The best shape of cluster for the mass-imbalanced Hubbard model on the stub chain at n = 1

Spin-½ electrons move on an infinite one-dimensional lattice with sites A, B and C in each cell. Each cell's bonds, with the far end's cell offset in brackets, are of two types:
  α (backbone): A–B, B–A(1), with t↑ = 1, t↓ = 0.4
  β (stubs): A–C, with t↑ = 0.7, t↓ = 0.28
Coordination numbers are 3 for A, 2 for B, and 1 for C.

  H = Σ_bonds [−t↑ T↑_ij − t↓ T↓_ij] + Σ_sites (U/2) q_i²,

with T↑_ij = c†_i↑ c_j↑ + h.c., T↓_ij = c†_i↓ c_j↓ + h.c. and q_i = n_i − 1. Here U = 12. There is n = 1 electron per site, with any magnetization, and e is the ground-state energy per site.

Which of these clusters of six sites gives the highest lower bound on e? Sites are named by position, so B1 is site B of cell 1.
  (a) A0 B0 C0 A1 B1 C1
  (b) A0 B0 C0 A1 B1 A2
  (c) B0 A1 B1 C1 A2 B2
  (d) A0 B0 A1 B1 C1 A2

Bounds are rounded outwards (lower ones down, upper ones up). Gaps come from the printed numbers.

Averaging a ground state over the lattice's symmetries keeps its energy and gives equivalent terms equal means. So if a cluster operator h has the same total coefficient, for each type of term, as one cell of H − μ Σ q_i, then 3e = ⟨h⟩, which is at least the lowest level λ of h over all sectors of particle number and Sᶻ. Each bound has its own best μ, and a cluster's means refer to a mixture of the lowest states of h with the right density. A cell has two α bonds and one β bond, so with the sites numbered as listed, equal weights are:
cluster | bonds | shape | weight of a bond (α, β) | of a site (A, B, C)
(a) | α 12 24 45, β 13 46 | tree | 2/3, 1/2 | 1/2, 1/2, 1/2
(b) | α 12 24 45 56, β 13 | path | 1/2, 1 | 1/3, 1/2, 1
(c) | α 12 23 35 56, β 24 | tree | 1/2, 1 | 1/2, 1/3, 1
(d) | α 12 23 34 46, β 35 | tree | 1/2, 1 | 1/3, 1/2, 1

Upper bounds come from trial states. Uncorrelated sites, filled at random so as to minimize just the on-site terms, have energy 0. A Hartree–Fock state (local spins up to 0.50, a net spin of 0.17 per site) gives e ≤ −0.07899. A matrix-product state of bond dimension 16 gives e ≤ −0.09126, with Sᶻ = 1/2 per cell. A gap is the distance from a lower bound to −0.09126, relative to the energy 0.09126 gained over the uncorrelated sites.

Each bound is at its best μ. N lists the particle numbers in one optimal mixture, with uncertified probabilities.
cluster | equal weights | optimized weights | gap | N | seconds
(a) | −0.12383 | −0.09590 | 5.1% | 6 (0.999), others (0.001) | 1
(b) | −0.12935 | −0.11620 | 27% | 5 (0.006), 6 (0.988), 7 (0.006) | 2
(c) | −0.11661 | −0.09553 | 4.7% | 6 (0.995), others (0.005) | 2
(d) | −0.12842 | −0.09461 | 3.7% | 4 (0.006), 6 (0.987), 8 (0.007) | 0.9

Cluster (d) is best after optimization, while with equal weights (c) is best. Reweighting helps (d) most, by 0.03381.

The weights of (b), at μ = 0, round to
  h = −0.36 T↓_12 − 0.28 T↓_24 − 0.16 T↓_45 − 0.28 T↓_13 − 0.79 T↑_12 − 0.86 T↑_24 − 0.34 T↑_45 − 0.01 T↑_56 − 0.7 T↑_13 + 2.41 q_1² + 3.59 q_4² + 5.95 q_2² + 0.05 q_5² + 6 q_3².
With 0, 1, 2, … electrons the lowest levels are about 18.00, 11.57, 5.50, 2.05, −0.29, −0.349, −0.349, −0.349, −0.29, 2.05, 5.50, 11.57, 18.00. The proved minimum gives e ≥ −0.34867/3 ≥ −0.11623. A separate certificate, not shown, has less rounded coefficients, and its own minimum over all particle numbers gives −0.11620.

For (d), at μ = 0, h is the sum over rows of the coefficient times the average of the operators.
operators | equal share | mean at equal shares (uncertified) | optimized coefficient, rounded
T↑_ij on α bonds, total −2:
  T↑_12, T↑_46 | 1/2 | 0.26 | −0.48
  T↑_23, T↑_34 | 1/2 | 0.15 | −1.52
T↓_ij on α bonds, total −0.8:
  T↓_12, T↓_46 | 1/2 | 0.25 | −0.17
  T↓_23, T↓_34 | 1/2 | 0.10 | −0.63
q_i² on A, total 6:
  q_1², q_6² | 2/3 | 0.02 | −0.01
  q_3² | 1/3 | 0.03 | 6.01
The terms that leave no choice add −0.7 T↑_35 − 0.28 T↓_35 + 6(q_2² + q_4²)/2 + 6 q_5².
The levels are about 18.00, 11.13, 5.60, 2.58, −0.280, −0.281, −0.284, −0.281, −0.280, 2.58, 5.60, 11.13, 18.00. The proved minimum gives e ≥ −0.28387/3 ≥ −0.09463. A separate certificate with less rounded coefficients gives −0.09461. Equal weights let ⟨T↓_12⟩ exceed ⟨T↓_23⟩ by 0.15, and the optimum brings both to about 0.14.

The gap 0.00335 of (d) splits among the terms of H by the difference of their uncertified means:
term | coefficient per site | mean in the bound | in the best trial state | part of the gap
T↑_ij on α bonds | −2/3 | 0.17162 | 0.16793 | 0.00246
T↓_ij on α bonds | −4/15 | 0.14240 | 0.12885 | 0.00361
T↑_ij on β bonds | −7/30 | 0.11258 | 0.11256 | 0.000005
T↓_ij on β bonds | −7/75 | 0.08655 | 0.07468 | 0.00111
q_i² on A | 2 | 0.02328 | 0.02199 | −0.00258
q_i² on B | 2 | 0.01846 | 0.01800 | −0.00092
q_i² on C | 2 | 0.00433 | 0.00415 | −0.00036
These approximate parts add up to 0.00333.

Two shapes can share H, each adding its own λ. Pairing (d) with (a), (b) or (c) gains nothing at this precision.

Result: −0.09461 ≤ e ≤ −0.09126, a gap of 3.7%. The lower bound comes from the separate certificate for cluster (d). The best mean-field energy found, −0.07899, is too high by 0.01227 to 0.01562.

With U tripled, the optimized bounds become (a) −0.03204, (b) −0.03934, (c) −0.03213 and (d) −0.03192, so the lead is unchanged.